Ground state of 17 particles with the Coulomb repulsion 1/r on a cone

17 identical classical particles lie on the cone z = 4ρ, ρ ≤ 1 (ρ is the distance from the z axis). Each of the 136 pairs adds v = 1/r, with r the straight-line distance. Enclose the lowest energy E₀ over all configurations.

Bounds, including the cost of any other n, are rounded outwards (lower ones down, upper ones up). Gaps come from the printed bounds.

The tangent in r² at r = 3.1 gives v ≥ 0.48387 − 0.016784r² (rounded outwards). All points lie in a ball of squared radius 289/64, so Σ_pairs r² ≤ 83521/64, and E₀ ≥ 43.9. A regular 17-gon at ρ = 1 has the distances 0.367, 0.722, 1.053, 1.347, 1.596, 1.79, 1.924, 1.991. Unrounded, they give v = 2.721, 1.384, 0.9498, 0.7422, 0.6266, 0.5586, 0.5198, 0.5021, so E₀ ≤ 136.1.

The best of 600 numerical descents (point group Cs), with its particles grouped by place on the meridian, and with distances and energies from the unrounded positions:
particles | ρ | z | azimuths φ (°) | nearest r | Σv within
1 | 0 | 0 | – | 0.475 | 0
1 | 0.115 | 0.461 | 22 | 0.475 | 0
1 | 0.242 | 0.968 | 202 | 0.62 | 0
1 | 0.349 | 1.397 | 22 | 0.73 | 0
2 | 0.495 | 1.979 | 134 271 | 0.912 | 1.085
3 | 0.71 to 0.72 | 2.85 to 2.9 | 74 202 331 | 1.07 to 1.17 | 2.442
8 | 1 | 4 | 0 45 90 135 180 225 270 315 | 0.76 | 22.440
Pairs between rows add 56.075. The total, verified and rounded up, gives E₀ ≤ 82.042.

Let K(x, x′) = Σ_m K_m(s, s′) cos m(φ − φ′), s being the place on the meridian. If each K_m is a positive semidefinite form in a few functions of s, then Σ_ij K, with i = j included, is a sum of squares. Subtracting it and sharing the one-body terms among the pairs gives E₀ ≥ 136 min [v − 2K(x, x′) + W(x) + W(x′)] with W = −K(x, x)/16. With functions adapted to the trial configuration above, a semidefinite program picks K at sampled positions, and the minimum is then bounded rigorously on small cells that cover all positions. Its dual, the relaxed optimum, is a pair distribution that no configuration need have. The table gives its (uncertified) particle count and mean z in zones cut midway between the rows above. Gaps are relative to 17a|v′(a)| = 22.4, with a = 0.759 the median nearest distance.
functions for m = 0, 1, … | relaxed optimum | lower bound | gap | seconds
5 2 1 | 2.69 at ≈0, 0.01 at 0.42, 0.83 at 1.02, 1.81 at 1.41, 1.18 at 2.12, 1.34 at 2.78, 9.14 at 3.95 | 73.78 | 37% | 6.2
7 4 2 1 | 1.85 at ≈0, 0.23 at 0.63, 1.64 at 0.91, 0.3 at 1.41, 2.33 at 2.04, 1.76 at 2.77, 8.89 at 3.98 | 79.03 | 13% | 6.5
10 7 4 3 1 1 | 1.42 at ≈0, 0.41 at 0.59, 1.25 at 0.79, 1.55 at 1.55, 1.24 at 2.11, 2.76 at 2.79, 8.37 at 3.99 | 81.113 | 4.1% | 7.7
13 10 8 6 4 3 2 1 | 1.07 at ≈0, 1.09 at 0.51, 1.21 at 1.08, 0.44 at 1.47, 2.09 at 1.95, 2.97 at 2.82, 8.13 at 4 | 81.849 | 0.86% | 24
13 12 12 11 9 8 6 4 3 2 1 1 | 1.04 at ≈0, 1.01 at 0.48, 1.01 at 0.99, 0.93 at 1.43, 1.79 at 1.95, 3.09 at 2.81, 8.13 at 4 | 81.869 | 0.77% | 30

A harmonic costs nothing on a thin ring where its own sum vanishes. On the trial's largest row, the unrounded angles give Σ_ij cos m(φ − φ′) = 6×10⁻⁵, 0.001, 0.003, 4×10⁻⁵, 0.01, 0.01, 0.003, 63.91, 0.004, 0.03, 0.05 for m = 1 to 11. Most of the best kernel's gap of 0.173 is lost in passing from sampled positions to whole cells.

The number n of particles with z < 3.5 is 9 in the trial and 8.87 in the best kernel's relaxed optimum. Once n is fixed, pairs with two, one or no particles there can have separate minima. For n = 9 a new kernel gives 36 × 0.607487 + 72 × 0.602607 + 28 × 0.596971 ≥ 81.972. One more kernel is made for n = 0 to 8 together and one for n = 10 to 17 together (74 s in all), and each n takes the best bound from any kernel, the earlier ones included:
n | E, at least
0 to 6 | 83.711
7 | 83.003
8 | 82.282
9 | 81.972
10 | 82.395
11 | 83.080
12 to 17 | 83.767
Every ground state thus has n = 9, and any other n costs at least 0.24 more. In all, 81.972 ≤ E₀ ≤ 82.042, a gap of 0.31% against the tangent's 170%.